The second electron miniband of a CdZnSe/ZnSe superlattice with six layers in 13.6 nm

At zero in-plane momentum, an electron's envelope u(z) has H = −(d/dz) p (d/dz) + V, with p = (38.1/m) meV nm² for a relative mass m. These model layers repeat without end:

layer | material | d (nm) | V (meV) | m
1 | ZnSe | 1.5 | 250 | 0.16
2 | Cd0.3Zn0.7Se | 4 | 0 | 0.14
3 | ZnSe | 0.8 | 250 | 0.16
4 | Cd0.3Zn0.7Se | 3 | 0 | 0.14
5 | ZnSe | 0.8 | 250 | 0.16
6 | Cd0.3Zn0.7Se | 3.5 | 0 | 0.14

Enclose miniband 2 for all Bloch vectors, in meV.

All bounds are rounded outwards (lower ones down, upper ones up). Widths, gaps and percentages come from the printed bounds.

A free (Neumann) cut lets u jump, so it can only lower the levels. A hard (Dirichlet) one forces u = 0, and can only raise them. Neither leaves any dependence on the Bloch vector. Cutting all six interfaces leaves boxes with levels V + p(jπ/d)², from j = 0 if free and j = 1 if hard. Here p ≈ 238.13, 272.14, 238.13, 272.14, 238.13, 272.14 and pπ²/d² ≈ 1045, 167.9, 3672, 298.4, 3672, 219.3. Rounded outwards, the free levels start 0, 0, 0 and the hard ones 168, 220, 299.

Cutting through the middles of layers 1, 3 and 5 leaves three wells.

between layers | lowest free levels ≥ | lowest hard levels ≤
1 and 3 | 41.0, 196.4 | 101.3, 405.8
3 and 5 | 45.4, 281.3 | 180.0
5 and 1 | 47.3 | 124.2, 498.0

Sorted, these put miniband 2 in [45.4, 124.2] and miniband 3 above 47.3, which doesn't separate them.

Each level is certified by a count. A layer's solution with end values u and w gives ⟨H − E⟩ = a(u² + w²) − 2buw, where q = √(|E − V|/p), a = pq cot qd and b = pq/sin qd (hyperbolic if E < V). Adding these forms gives an exact Schur complement, a cyclic matrix in which neighbouring interfaces couple by −b (the last by +b if u is antiperiodic). So the levels below E number Σ ⌊qd/π⌋, over layers with E > V, plus that matrix's negative pivots (Wittrick–Williams).

By Floquet theory the bottom of miniband 2 is the second antiperiodic level. At E = 61.1, with p and q unrounded in the later columns:

layer | E − V | q | qd | a | b
1 | −188.9 | 0.8907 | 1.336 | 243.58 | 119.79
2 | 61.1 | 0.4738 | 1.895 | −43.38 | 136.05
3 | −188.9 | 0.8907 | 0.713 | 346.40 | 273.89
4 | 61.1 | 0.4738 | 1.421 | 19.40 | 130.40
5 | −188.9 | 0.8907 | 0.713 | 346.40 | 273.89
6 | 61.1 | 0.4738 | 1.658 | −11.33 | 129.45

From the interface before layer 1, the diagonal is 232.25, 200.20, 303.02, 365.80, 365.80, 335.07 and the corner entry 129.45. These rounded entries have pivots 232, 138, 169, −77.3, 586, 0.79, of the same signs as the exact ones, so the count is 0 + 1 = 1 and the bottom is above 61.1.

The top of miniband 2 is the second periodic level. At E = 82.2:

layer | E − V | q | qd | a | b
1 | −167.8 | 0.8394 | 1.259 | 234.938 | 123.444
2 | 82.2 | 0.5496 | 2.198 | −108.492 | 184.772
3 | −167.8 | 0.8394 | 0.672 | 341.113 | 276.407
4 | 82.2 | 0.5496 | 1.649 | −11.685 | 150.022
5 | −167.8 | 0.8394 | 0.672 | 341.113 | 276.407
6 | 82.2 | 0.5496 | 1.924 | −55.065 | 159.381

From the interface before layer 1, the diagonal is 179.873, 126.446, 232.621, 329.428, 329.428, 286.048 and the corner entry −159.381. These rounded entries have pivots 180, 41.7, −586, 460, 280, −0.15, of the same signs as the exact ones, so the count is 0 + 2 = 2 and the top is below 82.2.

Bisecting on the same count gives the levels for each choice of cut:

cut at | bottom ≥ | top ≤ | excess over the last row's width | time
every interface | 0 | 220 | 947% | –
every barrier | 45.4 | 124.2 | 275% | 0.3 s
middle of layer 1 only | 60.69 | 82.21 | 2.4% | 91 ms on average
middle of layer 2 only | 57.6 | 106.4 | 132% | –
middle of layer 3 only | 53.1 | 89.3 | 72% | –
middle of layer 4 only | 54.3 | 83.6 | 39% | –
middle of layer 5 only | 56.8 | 102.0 | 115% | –
middle of layer 6 only | 61.1 | 101.5 | 92% | –
no cut | 61.17 | 82.19 | – | 64 ms

The free cut in layer 3 loses about 8.1 at the bottom. Adding γu² just after it and subtracting γu² just before it changes nothing in the uncut crystal, but makes the bound 61.07 at γ = −550, 61.17 at γ = −1100 and 61.15 at γ = −2200 meV nm. These γ are chosen from the uncut crystal's edge state, as about half, once and twice its p(du/dz)/u ≈ −1098 there.

With no cut, the bottom is also at most 61.18 and the top at least 82.18, so the width lies in [21.00, 21.02]. Miniband 1 ends in [52.76, 52.77], so the gap below lies in [8.40, 8.42]. Miniband 3 starts in [110.57, 110.58], so the gap above lies in [28.38, 28.40].